Pairing of 18 active protons in the orbits above ²⁰⁸Pb: quasi-spin bounds

Above a frozen core, the model keeps three levels (h9/2, f7/2, i13/2) at ε = 0, 0.9, 1.6 MeV, with room for Ω = 5, 4, 7 time-reversed pairs. All 18 protons are paired (seniority 0). With p_j pairs in level j, and S₊ = Σ S_j₊ creating a pair in any state,
H = 1.8 p₂ + 3.2 p₃ − G S₊S₋, G = 0.15 MeV.
Bound the lowest energy E in this sector.

Bounds are rounded outwards (lower ones down, upper ones up), and the terms that go into them to the safe side. Gaps come from the printed numbers, unless stated otherwise.

The levels are quasi-spins 5/2, 2, 7/2, with S_j₊S_j₋ = p_j(Ω_j − p_j + 1). The Fermi sea p = (5, 4, 0) gives E ≤ 7.2 − 0.15·(5·1 + 4·1) = 5.85. The total quasi-spin is ≤ 8, so its Casimir gives S₊S₋ ≤ 9·8 = 72 and E ≥ 7.2 − 0.15·72 = −3.6. The state φ that attains 72 fills each level to 9/16, and has energy (9/16)·29.6 − 10.8 ≤ 5.85.

Schur complement. The state φ draws 9 of 16 places without replacement, so its energy variance is (9·7/15)·[84.64/16 − (29.6/16)²] ≤ 7.844. Orthogonal to φ the quasi-spin is ≤ 7, so S₊S₋ ≤ 8·7 and H ≥ 7.2 − 0.15·56 = −1.2. The lower root of (5.85 − E)(−1.2 − E) = 7.844 gives E ≥ −2.18.

Pair vibrations (RPA). Close the lowest two levels, with nine pairs and energy 7.2. Let b = S_j₋/√Ω_j above and S_j₊/√Ω_j below. Then b†b is at most the number of excitations and [b, b†] ≤ 1, so Bogoliubov's sum of squares for true bosons, if stable, still bounds H from below. Give the bosons the coupling 0.057, and bound the other 0.093 of G by the Casimir. The modes solve
5/z + 4/(z − 1.8) + 7/(3.2 − z) = 1/0.057.
At z = 2.377 the left side is at most 2.104 + 6.933 + 8.506 < 1/0.057, so this chemical potential is stable, and the roots below that are ≤ 0.282 and 2.377. Their shifts from the closed levels give the zero-point energy, so E ≥ 7.2 − (0.282 − 0) − (2.377 − 1.8) − 0.093·72 ≥ −0.36.

Barta. No off-diagonal element of H is positive, so E is at least the least local energy Hψ/ψ of any ψ > 0. With the amplitude Π x_j^p_j on each placement of the 9 pairs, Hψ/ψ = Σ 2ε_j p_j − G[9 + (Σ p_j/x_j)(Σ (Ω_j − p_j) x_j)]. For x = 1, 0.7, 0.35, the five lowest of the 27 fillings p and the highest are
(2, 0, 7): 22.4 − 0.15·(9 + 22·5.8) ≥ 1.91
(5, 4, 0): 7.2 − 0.15·(9 + 10.715·2.45) ≥ 1.91
(5, 0, 4): 12.8 − 0.15·(9 + 16.429·3.85) ≥ 1.96
(5, 3, 1): 8.6 − 0.15·(9 + (85/7)·2.8) ≥ 2.15
(5, 1, 3): 11.4 − 0.15·(9 + 15·3.5) ≥ 2.17
(1, 4, 4): 20 − 0.15·(9 + 18.143·5.05) ≥ 4.90
So E ≥ 1.91.

Two-level pieces. Write H as a sum of two pieces, each with one step of the spectrum and a share of G, so that E is at least the sum of their minima. With q pairs above level k, a piece is tridiagonal in q, for two quasi-spins that Perron–Frobenius makes maximal.
k | piece | quasi-spins | q | lowest ≥
1 | 1.8 q − 0.066 S₊S₋ | 5/2, 11/2 | 4 to 9 | 4.258
2 | 1.4 q − 0.084 S₊S₋ | 9/2, 7/2 | 0 to 7 | −2.074
Piece 1 has diagonal (4.758, 6.162, 7.83, 9.762, 11.958, 14.418) and off-diagonal −0.066·(√175, √288, √315, 16, √135). Shifted by −4.258, its pivots are 0.500, 0.379, 0.265, 0.334, 4.36, 10 > 0.
Piece 2 has diagonal (−0.756, −0.532, 0.028, 0.924, 2.156, 3.724, 5.628, 7.868) and off-diagonal −0.084·(√63, √192, √315, √384, √375, √288, √147). Shifted by 2.074, its pivots are 1.32, 1.20, 0.977, 0.724, 0.488, 0.379, 2.33, 9.5 > 0.
Summing both, E ≥ 2.18.

The projected BCS state (S₁₊ + 0.5 S₂₊ + 0.26 S₃₊)⁹|0⟩/9! has a squared norm of about 0.159, the t⁹ coefficient of (1 + t)⁵ (1 + 0.25 t)⁴ (1 + 0.0676 t)⁷. It has ⟨p⟩ ≈ 4.41, 2.53, 2.05 and, from unrounded values, Σ 2ε_j⟨p_j⟩ ≤ 11.13485 and ⟨S₊S₋⟩ ≥ 55.22939, so E ≤ 11.13485 − 0.15·55.22939 ≤ 2.8505. Barta's least and greatest local energies Hψ/ψ for a converged ψ > 0 (27 components, 7 ms) give 2.8413 ≤ E ≤ 2.8414, with ⟨p⟩ ≈ 4.42, 2.57, 2.01. That upper bound is a gain of 3.0086 MeV on the sea, of which this projected state misses 0.30%.

The column G = 0.15 gives the gap from each lower bound above to 2.8414, as a share of that gain. The other two use their own gains, and retuned, unrounded bounds.
method | G = 0.0375 | G = 0.15 | G = 0.6 | time
Casimir | 3770% | 214% | 30% | <1 ms
Schur | 4117% | 167% | 6.6% | <1 ms
bosons | 11% | 106% | 18% | 30 ms
Barta | 366% | 31% | 1.3% | 10 ms
two-level pieces | 74% | 22% | 0.70% | 8 ms